Two strictly correlated electrons in a nanocrystal of 11 cubes

In continuous space, the density ρ is constant on unit cubes, listed with their lowest corners: A (2,0,0) 0.1, B (2,1,0) 0.2, C (3,1,0) 0.3, D (1,0,1) 0.1, E (2,0,1) 0.1, F (0,1,1) 0.1, G (1,1,1) 0.1, H (2,1,1) 0.2, J (3,1,1) 0.3, K (2,0,2) 0.2, L (2,1,2) 0.3. Pairs at distance d repel with w = 1/d. V is the least mean repulsion of any plan, a joint distribution of the 2 positions with density ρ.

Bounds on V are rounded outwards (lower ones down, upper ones up). Gaps come from the printed numbers.

With ∫rρ = (5.2, 2.5, 2.9) and ∫r²ρ = 24.00, the mean d² of a pair is at most 2(24.00 − 41.7/2) = 6.30, which would need a fixed centre of mass. As w is falling and convex in d², V ≥ 0.398.

A plan on cell centres becomes a continuous one, with the same distances, when all particles slide together across their cells. This one gives V ≤ 0.510:
probability | cells | d² | repulsion, rounded
0.1 | AH | 2 | 0.707
0.2 | BK | 5 | 0.447
0.3 | CL | 5 | 0.447
0.1 | DJ | 5 | 0.447
0.1 | EJ | 2 | 0.707
0.1 | FH | 4 | 0.500
0.1 | GJ | 4 | 0.500

For a lower bound, take any plan and round each coordinate up or down at random, independently and without bias, to a mesh of spacing h. That adds a variance of h²/6 on average, so if w″ ≤ κ the repulsion rises by at most κh²/6 for each pair and axis, or κh²/2 in all. Lowering 1/d to (3c² − d²)/(2c³) for d < c makes κ = 2/c³. Whatever the plan, each cell's weight goes equally to its corners, giving node occupations m. So for any potential u on the nodes, the rounded plan costs at least the mesh bound, Σmu + min(repulsion − Σu), minimized over all their configurations. For h = 1 and c = 2.5, with an optimal u rounded:
y = 0, z = 0, x = 2, 3: m = 0.0125, 0.0125; u = 0.084, 0.104
y = 1, z = 0, x = 2, 3, 4: m = 0.0375, 0.075, 0.0375; u = 0.159, 0.173, 0.116
y = 2, z = 0, x = 2, 3, 4: m = 0.025, 0.0625, 0.0375; u = 0.127, 0.159, 0.096
y = 0, z = 1, x = 1, 2, 3: m = 0.0125, 0.0375, 0.025; u = 0.084, 0.159, 0.191
y = 1, z = 1, x = 0, 1, 2, 3, 4: m = 0.0125, 0.0375, 0.1, 0.15, 0.075; u = 0.032, 0.131, 0.255, 0.287, 0.185
y = 2, z = 1, x = 0, 1, 2, 3, 4: m = 0.0125, 0.025, 0.0625, 0.125, 0.075; u = 0.015, 0.116, 0.223, 0.255, 0.17
y = 0, z = 2, x = 1, 2, 3: m = 0.0125, 0.05, 0.0375; u = 0.064, 0.138, 0.17
y = 1, z = 2, x = 0, 1, 2, 3, 4: m = 0.0125, 0.0375, 0.125, 0.1375, 0.0375; u = 0.015, 0.116, 0.223, 0.266, 0.17
y = 2, z = 2, x = 0, 1, 2, 3, 4: m = 0.0125, 0.025, 0.075, 0.1, 0.0375; u = 0, 0.102, 0.202, 0.234, 0.138
y = 0, z = 3, x = 2, 3: m = 0.025, 0.025; u = 0.064, 0.084
y = 1, z = 3, x = 2, 3: m = 0.0625, 0.0625; u = 0.128, 0.143
y = 2, z = 3, x = 2, 3: m = 0.0375, 0.0375; u = 0.106, 0.128
Rounded down, Σmu is 0.3686 and the minimum is 0.0142, with particles at (2, 1, 0) and (3, 1, 3).

Finer meshes, with upper bounds from sliding plans across cells of side h (the best of which stands for V in gap/V), give
h | nodes | c | mesh bound | κh²/2, rounded up | V ≥ | V ≤ | gap/V | time
1 | 40 | 2.5 | 0.382 | 0.064 | 0.318 | 0.510 | 44% | 0.02 s
1/2 | 183 | 2.3 | 0.413 | 0.021 | 0.392 | 0.448 | 13% | 0.07 s
1/3 | 496 | 2.2 | 0.4220 | 0.0105 | 0.4115 | 0.4385 | 6.2% | 0.3 s
1/4 | 1045 | 2.2 | 0.4241 | 0.0059 | 0.4182 | 0.4355 | 4.0% | 1 s

Averages over the finest plan (uncertified):
one electron in | its partner's position | distance
A, around (2.5, 0.5, 0.5) | (2.8, 1.8, 2.2) | 2.2
B, around (2.5, 1.5, 0.5) | (2.7, 1.0, 2.5) | 2.3
C, around (3.5, 1.5, 0.5) | (2.2, 1.1, 2.2) | 2.3
D, around (1.5, 0.5, 1.5) | (3.4, 1.7, 1.4) | 2.4
E, around (2.5, 0.5, 1.5) | (2.9, 1.9, 1.3) | 2.1
F, around (0.5, 1.5, 1.5) | (3.1, 1.2, 1.5) | 2.7
G, around (1.5, 1.5, 1.5) | (3.7, 1.3, 1.3) | 2.3
H, around (2.5, 1.5, 1.5) | (2.7, 0.9, 1.3) | 2.2
J, around (3.5, 1.5, 1.5) | (1.5, 1.0, 1.4) | 2.4
K, around (2.5, 0.5, 2.5) | (2.8, 1.7, 0.7) | 2.3
L, around (2.5, 1.5, 2.5) | (2.9, 1.1, 0.5) | 2.3